The occupation of 4πg in As₂ from density matrices under an energy cap

As₂ has a bond of 2.10 Å along z. Ĥ is the Coulomb Hamiltonian of 10 electrons (56 more are frozen) in 8 orbitals: 7σg² 7σu² 8σg² 4πu⁴ of Hartree–Fock (RHF) in cc-pVTZ, and the 3 virtual combinations closest to the STO-3G space. Its rounded integrals define a finite-basis problem, not the continuum one. Energies are in mEh, with totals counted from E(RHF) = −4468.493 Eh. The Fock levels are 7σg −860, 7σu −608, 8σg −379, 4πu −341, 4πg 69 and 8σu 353. Percentages are uncertified weights of vectors in excitations i → a of the RHF determinant (only the largest are listed).

ψ is the lowest of 176 ¹Ag states (in D₂h), and A is the occupation of 4πg, the number of electrons in that shell. Operators are projected on these states. Enclose ⟨A⟩ in ψ by semidefinite programs over the 202 elements of the one- and two-electron density matrices, given the electron number N, the spin S and an upper bound U on the energy. Bounds are rounded outwards. Widths are taken from the printed bounds; other table entries, intermediate steps and diagnostics use unrounded values.

The one-electron matrix of A has the rounded eigenvalues 0 (×6), 1 (×2). Filling the unrounded ones from either end with 5 pairs gives A₋ = 0 ≤ A ≤ A₊ = 4. Every state has ⟨O†O⟩ ≥ 0 for O ~ aa (D), a†a† (Q) and a†a (G), and ⟨O†O + OO†⟩ ≥ 0 for aaa (T1) and a†aa (T2). For O ~ a†a that keep its spin and spatial symmetry, the eigenstate ψ also obeys 2 Brillouin equations ⟨[Ĥ, O]⟩ = 0 (B) and, being the lowest, stability, ⟨[O†, [Ĥ, O]]⟩ ≥ 0 (St). So ⟨A⟩ lies between the extremes of A over all density matrices that pass these tests and have ⟨Ĥ⟩ ≤ U; no gap is needed. With U = −87.19, from full CI, verified dual solutions give these intervals, whose widths are in units of 0.187, the distance from RHF's 0 to the uncertified true 0.187:
conditions | largest block | seconds | energy ≥ | ⟨A⟩ | width
D and occupations ≤ 2 | 10 | 0.061 | −3528 | [A₋, A₊] | 21
DQ | 10 | 0.094 | −487 | [0.00, 3.12] | 17
DQG | 12 | 0.17 | −95.6 | [0.09, 0.42] | 1.8
DQG + B | 12 | 0.18 | −95.6 | [0.09, 0.42] | 1.8
DQG + T1 + T2 | 80 | 3.1 | −87.97 | [0.150, 0.242] | 0.49
DQG + T1 + T2 + B | 80 | 3.1 | −87.97 | [0.150, 0.242] | 0.49

B removes under 3% of the DQG width. It cannot raise the energy bound, since the relaxed set is closed under orbital rotations. T1 and T2 take the distance from that bound to U from 8.41 to 0.78, for which a square-root law predicts a width of 0.33×√(0.78/8.41) ≈ 0.10; it is 0.092. Keeping occupations between 0 and 2, DQG + B gives [0.08, 0.44] without D, [0.04, 0.95] without Q and [0.00, 3.12] without G.

On states of this N and S, with the squares O†O sorted by O's spin, the DQG certificates read, with rounded multipliers, A − 0.09 ⪰ 0.00579(U − Ĥ) + squares, whose mean in ψ includes 55% from singlet G, 16% from singlet Q and 14% from triplet G; and 0.42 − A ⪰ 0.0129(U − Ĥ) + squares, whose mean in ψ includes 52% from singlet G, 29% from singlet Q and 14% from triplet G. DQG's extreme one-electron density matrices (uncertified) differ most in:
element | of A | at the minimum | in ψ | at the maximum
4πg (one orbital) | 1 | 0.048 | 0.094 | 0.207
4πu (one orbital) | 0 | 1.959 | 1.914 | 1.813
8σg | 0 | 1.976 | 1.974 | 1.955
7σu | 0 | 1.989 | 1.987 | 1.978
The minimum has a violated doublet T2 condition, led by a†(4πu) a(4πu) a(4πg). The maximum has a violated doublet T2 condition, led by a†(4πu) a(4πg) a(4πu).

Looser caps give these intervals, beside the extremes over genuine states under the same cap:
cap U | all ¹Ag states (uncertified) | DQG | DQG + B | DQG + B + St
none | – | [A₋, A₊] | [A₋, A₊] | [A₋, A₊]
0 (RHF) | [0.00, 1.05] | [A₋, 1.17] | [A₋, 1.17] | [A₋, 1.17]
−79.0 (CISD) | [0.08, 0.37] | [0.06, 0.51] | [0.06, 0.51] | [0.06, 0.51]
−87.19 (full CI) | [0.182, 0.193] | [0.09, 0.42] | [0.09, 0.42] | [0.09, 0.42]